Free energy of the spin-½ XY ferromagnet in a field on the square-kagome lattice with two types of bond at T = 3

The infinite square-kagome lattice has sites A to F in each cell (x,y). With a bare letter meaning cell 0, the bonds of type 1 are the translates of A–C, A–D, A–F(0,−1), B–C(1,0), B–E, B–F(0,−1), C–D, C–E(−1,0), D–F and E–F; those of type 2 are the translates of A–B and D–E. Each site has Pauli matrices X, Y, Z, and H is the sum of −XᵢXⱼ − YᵢYⱼ over bonds of type 1, −(1/2) XᵢXⱼ − (1/2) YᵢYⱼ over bonds of type 2 and −3 Zᵢ over sites. Bound f = −T ln tr e^(−H/T) per site.

Bounds are rounded outwards (lower ones down, upper ones up). Gaps and their scale Δ come from the printed numbers, and Δ is rounded up.

Cover the lattice with copies of a tile of N sites. The product of their Gibbs states gives Nf ≤ −T ln tr e^(−H_tile/T) + ⟨cut bonds⟩ (Gibbs–Bogoliubov). For a lower bound, put bonds related by H's symmetries in one class, and divide each coupling in the tile by the share of its class that the tiles keep. H is then the mean of that tiling's symmetric images, and as f is concave in H, Nf is at least the scaled tile's free energy.

The tile 1 = B(−1,0), 2 = E(−1,0), 3 = A, 4 = C, 5 = D, 6 = F has the trace e^(6) + e^(5.75) + e^(4.82) + e^(4.70) + e^(4.09) + … ≈ 1292.5, and the cut bonds average zero, so f ≤ −3.5821. It lacks a class of bond, and so gives no lower bound.

These are the bounds from the tiles found to keep the most squared coupling, with times that leave out that search.
N | bonds kept | f ≥ | f ≤ | time
6 | 7 of 12 | – | −3.5821 | 0.02 s
12 | 18 of 24 | −3.8503 | −3.6228 | 2 s

Now order the sites by y, then x, then letter. Give each a shield, a few earlier sites, and let h be its bonds to earlier sites plus its field. By strong subadditivity, f is at least the mean over sites of ⟨h⟩ − T[S(site and shield) − S(shield)]. Each term alone is at least −T ln λmax(R), where R is e^(−h/T) traced over the site.
A has the earlier neighbour F(0,−1), and R has eigenvalues 3.273, 3.440. Its shield then grows by B(−1,0), E(−1,0), F(1,−1).
B has the earlier neighbours A, F(0,−1), and R has eigenvalues 3.147, 3.322, 3.532, 3.707. Its shield then grows by F(1,−1), B(−1,0).
C has the earlier neighbours A, E(−1,0), B(−1,0), and R has eigenvalues 3.273 (×2), 3.440 (×2), 3.693, 4.217, 5.059, 5.248. Its shield then grows by B.
D has the earlier neighbours C, A, and R has eigenvalues 3.086, 3.475, 3.817, 4.206. Its shield then grows by B, F(1,−1).
E has the earlier neighbours D, B, and R has eigenvalues 3.147, 3.322, 3.532, 3.707. Its shield then grows by F(1,−1), F(−1,0).
F has the earlier neighbours E, D, and R has eigenvalues 3.086, 3.475, 3.817, 4.206. Its shield then grows by F(−1,0), F(1,−1).
So −(1/2) ln(3.440 × 3.707 × 5.248 × 4.206 × 3.707 × 4.206) gives f ≥ −4.20. The Markov entropy decomposition instead minimizes that mean over density matrices that agree wherever their images under H's symmetries overlap, with shields grown to k sites. Its gap to the best tiling's f ≤ −3.6228 is given relative to Δ = 1.63, the most that the best lower bound lets f lie below −T ln 2.
k | unknown averages | f ≥ | gap/Δ | time
1 | 48 | −3.7659 | 8.8% | 0.3 s
2 | 54 | −3.7489 | 7.7% | 0.4 s
3 | 144 | −3.7125 | 5.5% | 0.5 s
4 | 657 | −3.7077 | 5.2% | 2 s

These are some uncertified averages in the density matrices that attain those bounds, with a dash where none of them holds the sites.
average | k = 1 | k = 2 | k = 4
⟨XX⟩ on A, C | 0.275 | 0.257 | 0.214
⟨XX⟩ on A, D | 0.248 | 0.226 | 0.219
⟨XX⟩ on A, F(0,−1) | 0.224 | 0.225 | 0.207
⟨XX⟩ on A, B | 0.201 | 0.195 | 0.151
⟨Z⟩ on A | 0.609 | 0.618 | 0.631
⟨Z⟩ on C | 0.576 | 0.584 | 0.603
⟨Z⟩ on F | 0.604 | 0.595 | 0.610
⟨XX⟩ on A, B(−1,0) | 0.311 | 0.182 | 0.080
⟨XX⟩ on F(0,−1), B(−1,0) | – | 0.325 | 0.032

For comparison, the high-temperature series −T ln 2 − (25/4)T⁻¹ − T⁻² + (2323/96)T⁻³ is no bound. It is set beside the bounds on f here.
T | k = 3 ≥ | tiles ≤ | series
12 | −8.833 | −8.801 | −8.832
6 | −5.133 | −5.075 | −5.116
3 | −3.713 | −3.622 | −3.378
3/2 | −3.312 | −3.188 | 1.519
3/4 | −3.219 | −3.069 | 46.727